A sum of squares for three coupled anharmonic coordinates

(a) A particle in three dimensions has H = −∇² + V with V = 4x⁴ + y²z²/4 + z⁴/2 + 9x²y + 9y² (ħ²/2m = 1). E₀ is its lowest energy. Enclose E₀ between a sum of squares and a Gaussian.
(b) As in (a), with V = 4x⁴ + 4y²z² + z⁴/2 + 9x²y + 9y².

Bounds are rounded outwards (lower ones down, upper ones up). Gaps and percentages come from the rounded numbers as printed.

(a) For any real vector field W, H = ΣAᵢ†Aᵢ + U with Aᵢ = ∂ᵢ + Wᵢ and U = V + div W − |W|². So E₀ ≥ min U.

W = (x, y, z) has div W = 3 and |W|² = x² + y² + z², so
  U = 4x⁴ + y²z²/4 + z⁴/2 + 9x²y − x² + 8y² − z² + 3
    = 4(x² + 9y/8 − 1/8)² + (1/2)(z² − 1)² + y²z²/4 + (47/16)(y + 9/47)² + 219/94
and E₀ ≥ 219/94 > 2.32.

W = (x, 5y/3, 2z/3) has div W = 10/3 and |W|² = x² + 25y²/9 + 4z²/9, so
  U = 4x⁴ + y²z²/4 + z⁴/2 + 9x²y − x² + 56y²/9 − 4z²/9 + 10/3
    = 4(x² − z²/32 + 9y/8 − 1/8)² + (127/256)(z² + 36y/127 − 548/1143)² + x²z²/4 + y²z²/4 + (1280/1143)(y + 9/16)² + 227/81
and E₀ ≥ 227/81 > 2.80.

W = (5x/4, 3x²/2 + 3y, 3z/4) has div W = 5 and |W|² = 9x⁴/4 + 9x²y + 25x²/16 + 9y² + 9z²/16, so
  U = 7x⁴/4 + y²z²/4 + z⁴/2 − 25x²/16 − 9z²/16 + 5
    = (7/4)(x² − z²/14 − 25/56)² + (55/112)(z² − 151/220)² + x²z²/4 + y²z²/4 + 7779/1760
and E₀ ≥ 7779/1760 > 4.41.

Upper bound. Let ψ² be Gaussian with variances (α, β, δ) and mean (0, y₀, 0), so that its kinetic energy is 1/(4α) + 1/(4β) + 1/(4δ). Here ⟨V⟩ = 12α² + y₀²δ/4 + βδ/4 + 3δ²/2 + 9y₀α + 9y₀² + 9β. With α = 1/5, β = 1/5, δ = 2/5 and y₀ = −1/10, E₀ ≤ (5/4 + 5/4 + 5/8) + (12/25 + 21/1000 + 6/25 − 9/50 + 189/100) = 697/125 < 5.58.

So 4.41 ≤ E₀ ≤ 5.58, a gap of 22% of the zero-point energy. Numerically (uncertified) E₀ ≈ 5.318. On the same scale the lower bounds 2.32, 2.80 and 4.41 miss it by 56%, 47% and 17%, and the upper by 4.9%.

(b) W = (x, y, z) has div W = 3 and |W|² = x² + y² + z², so
  U = 4x⁴ + 4y²z² + z⁴/2 + 9x²y − x² + 8y² − z² + 3
    = 4(x² + 9y/8 − 1/8)² + (1/2)(z² − 1)² + 4y²z² + (47/16)(y + 9/47)² + 219/94
and E₀ ≥ 219/94 > 2.32.

W = (x, 5y/3, z) has div W = 11/3 and |W|² = x² + 25y²/9 + z², so
  U = 4x⁴ + 4y²z² + z⁴/2 + 9x²y − x² + 56y²/9 − z² + 11/3
    = 4(x² + 9y/8 − 1/8)² + (1/2)(z² − 1)² + 4y²z² + (167/144)(y + 81/167)² + 2837/1002
and E₀ ≥ 2837/1002 > 2.83.

W = (4x/3, 3x²/2 + 17y/6 − 1/6, 5z/6) has div W = 5 and |W|² = 9x⁴/4 + 17x²y/2 + 23x²/18 + 289y²/36 + 25z²/36 − 17y/18 + 1/36, so
  U = 7x⁴/4 + 4y²z² + z⁴/2 + x²y/2 − 23x²/18 + 35y²/36 − 25z²/36 + 17y/18 + 179/36
    = (7/4)(x² + y/7 − 23/63)² + (1/2)(z² − 4y/3 − 31/36)² + 4(yz + z/6)² + (1/21)(y − 2/9)² + z²/18 + 33949/7776
and E₀ ≥ 33949/7776 > 4.36.

Upper bound. Here ⟨V⟩ = 12α² + 4y₀²δ + 4βδ + 3δ²/2 + 9y₀α + 9y₀² + 9β. With α = 1/4, β = 1/6, δ = 1/3 and y₀ = −1/8, E₀ ≤ (1 + 3/2 + 3/4) + (3/4 + 35/144 + 1/6 − 9/32 + 105/64) = 3323/576 < 5.77.

So 4.36 ≤ E₀ ≤ 5.77, a gap of 25% of the zero-point energy. Numerically (uncertified) E₀ ≈ 5.586. On the same scale the lower bounds 2.32, 2.83 and 4.36 miss it by 58%, 49% and 22%, and the upper by 3.3%.